30 free fermions in a polyomino of 13 squares

· A · · ·
B C · D ·
E F G H ·
I J K L M

A to M are unit squares. Spinless fermions fill the lowest 30 levels λₙ of the continuum −∇² in their union, which has hard walls. Bound each level and the total energy. Which level is sin πx sin πy?

Bounds are rounded outwards (lower ones down, upper ones up). Gaps and percentages come from the printed bounds.

With area 13, the Li–Yau bound on the sum is 2π×30²/13 ≥ 434.9. Cutting the region into rectangles, and freeing each side that isn't entirely wall, lowers every level. A rectangle's levels are π² times the sum of (half-waves/length)² along x and y:

piece | size | hard on | levels/π²
A, D | 1×1 | left, right, top | 1 + (1/2)² = 5/4; 1 + (3/2)² = 13/4; too high: 2² + (1/2)² = 17/4
BC | 2×1 | left, right | (1/2)² + 0 = 1/4; 1 + 0 = 1; (1/2)² + 1 = 5/4; 1 + 1 = 2; (3/2)² + 0 = 9/4; (3/2)² + 1 = 13/4; too high: 2² + 0 = 4
EFGHIJKL | 4×2 | left, bottom | (1/8)² + (1/4)² = 5/64; (3/8)² + (1/4)² = 13/64; (5/8)² + (1/4)² = 29/64; (1/8)² + (3/4)² = 37/64; (3/8)² + (3/4)² = 45/64; (7/8)² + (1/4)² = 53/64; (5/8)² + (3/4)² = 61/64; (7/8)² + (3/4)² = 85/64; (9/8)² + (1/4)² = 85/64; (1/8)² + (5/4)² = 101/64; (3/8)² + (5/4)² = 109/64; (9/8)² + (3/4)² = 117/64; (5/8)² + (5/4)² = 125/64; (11/8)² + (1/4)² = 125/64; (7/8)² + (5/4)² = 149/64; (11/8)² + (3/4)² = 157/64; (13/8)² + (1/4)² = 173/64; (9/8)² + (5/4)² = 181/64; (1/8)² + (7/4)² = 197/64; (3/8)² + (7/4)² = 205/64; (13/8)² + (3/4)² = 205/64; too high: (5/8)² + (7/4)² = 221/64
M | 1×1 | right, bottom, top | (1/2)² + 1 = 5/4; (3/2)² + 1 = 13/4; too high: (1/2)² + 2² = 17/4

Hard partitions raise every level:

piece | size | levels/π²
A, D, M | 1×1 | 1 + 1 = 2; too high: 1 + 2² = 5
BCEFIJ | 2×3 | (1/2)² + (1/3)² = 13/36; (1/2)² + (2/3)² = 25/36; 1 + (1/3)² = 10/9; (1/2)² + 1 = 5/4; 1 + (2/3)² = 13/9; 1 + 1 = 2; (1/2)² + (4/3)² = 73/36; (3/2)² + (1/3)² = 85/36; (3/2)² + (2/3)² = 97/36; 1 + (4/3)² = 25/9; (1/2)² + (5/3)² = 109/36; (3/2)² + 1 = 13/4; 1 + (5/3)² = 34/9; (3/2)² + (4/3)² = 145/36; 2² + (1/3)² = 37/9; (1/2)² + 2² = 17/4; 2² + (2/3)² = 40/9; too high: 1 + 2² = 5
GHKL | 2×2 | (1/2)² + (1/2)² = 1/2; (1/2)² + 1 = 5/4; 1 + (1/2)² = 5/4; 1 + 1 = 2; (1/2)² + (3/2)² = 5/2; (3/2)² + (1/2)² = 5/2; 1 + (3/2)² = 13/4; (3/2)² + 1 = 13/4; (1/2)² + 2² = 17/4; 2² + (1/2)² = 17/4; too high: (3/2)² + (3/2)² = 9/2

Crouzeix–Raviart levels μₙ on triangles of diameter at most h give 1/λₙ ≤ 1/μₙ + (0.1893h)² (Liu). This proves λ₃₅ ≥ 42.9, which lets the Lehmann–Goerisch method turn 34 piecewise polynomial Ritz functions into lower bounds. Level by level, there are four lower bounds and two upper ones:

n | ≥ cut | ≥ enclosing 5×4 box | ≥ Liu | ≥ Lehmann | ≤ Ritz | ≤ partitioned
1 | 0.77 | 1.01 | 2.48 | 2.4969 | 2.4970 | 3.57
2 | 2.00 | 2.19 | 4.01 | 4.0300 | 4.0301 | 4.94
3 | 2.46 | 2.86 | 5.97 | 6.0009 | 6.0010 | 6.86
4 | 4.47 | 4.04 | 7.38 | 7.4226 | 7.4227 | 10.97
5 | 5.70 | 4.16 | 9.60 | 9.6835 | 9.6836 | 12.34
6 | 6.93 | 5.94 | 10.39 | 10.4657 | 10.4658 | 12.34
7 | 8.17 | 6.02 | 10.49 | 10.5745 | 10.5746 | 12.34
8 | 9.40 | 6.93 | 12.03 | 12.1096 | 12.1097 | 14.26
9 | 9.86 | 7.13 | 13.55 | 13.6320 | 13.6321 | 19.74
10 | 12.33 | 8.78 | 14.36 | 14.4492 | 14.4494 | 19.74
11 | 12.33 | 9.10 | 15.05 | 15.1541 | 15.1542 | 19.74
12 | 12.33 | 10.26 | 16.73 | 16.8371 | 16.8372 | 19.74
13 | 12.33 | 10.48 | 17.84 | 17.9886 | 17.9887 | 19.74
14 | 13.10 | 11.44 | 19.34 | 19.5248 | 19.5250 | 20.02
15 | 13.10 | 11.86 | 19.60 | 19.7392 | 19.7393 | 23.31
16 | 15.57 | 12.33 | 22.06 | 22.3176 | 22.3178 | 24.68
17 | 16.80 | 13.42 | 22.61 | 22.8518 | 22.8520 | 24.68
18 | 18.04 | 14.82 | 23.83 | 24.0595 | 24.0597 | 26.60
19 | 19.27 | 15.42 | 24.49 | 24.7967 | 24.7969 | 27.42
20 | 19.27 | 15.81 | 25.81 | 26.0750 | 26.0753 | 29.89
21 | 19.73 | 16.18 | 26.27 | 26.5926 | 26.5929 | 32.08
22 | 22.20 | 16.67 | 28.41 | 28.7624 | 28.7628 | 32.08
23 | 22.97 | 17.00 | 29.36 | 29.7206 | 29.7212 | 32.08
24 | 24.21 | 18.97 | 31.17 | 31.6237 | 31.6244 | 37.29
25 | 26.67 | 19.73 | 32.34 | 32.7839 | 32.7848 | 39.76
26 | 27.91 | 19.76 | 33.10 | 33.5241 | 33.5256 | 40.58
27 | 30.37 | 19.96 | 34.27 | 34.7818 | 34.7834 | 41.95
28 | 31.61 | 21.73 | 34.97 | 35.5787 | 35.5807 | 41.95
29 | 31.61 | 21.81 | 36.73 | 37.4222 | 37.4253 | 41.95
30 | 32.07 | 22.60 | 38.16 | 38.8275 | 38.8345 | 43.87

Below, bracketing sums the cut and partitioned columns, and the finer Liu row and the last row sum theirs. The other rows are separate runs. Rows with a polynomial degree use Lehmann–Goerisch and Ritz, on meshes that are plain or graded towards the re-entrant corners. Liu's totals are compared with the last upper bound.

method | size | total ≥ | total ≤ | gap/upper | time
bracketing | 5 and 5 pieces | 483 | 737 | 34% | –
Liu, h = 0.35 | 584 edges | 534.5 | – | 15% | 90 ms
Liu, h = 0.088 | 9824 edges | 622.4 | – | 1.2% | 2.0 s
degree 2 | 169 functions | no bound, as Ritz value 34 is 46.48 | 667.8 | – | 20 ms
degree 3 | 409 functions | 572 | 633 | 9.6% | 80 ms
degree 3, graded | 817 functions | 587 | 632 | 7.1% | 0.1 s
degree 5, graded | 3521 functions | 629.826 | 629.848 | 0.0035% | 0.5 s

The function sin πx sin πy vanishes on every grid line, so 2π² = 19.739… is an exact level. Only the enclosure of λ₁₅ contains it, so it is that level, and simple. It has 13 nodal domains, where Courant's theorem allows 15.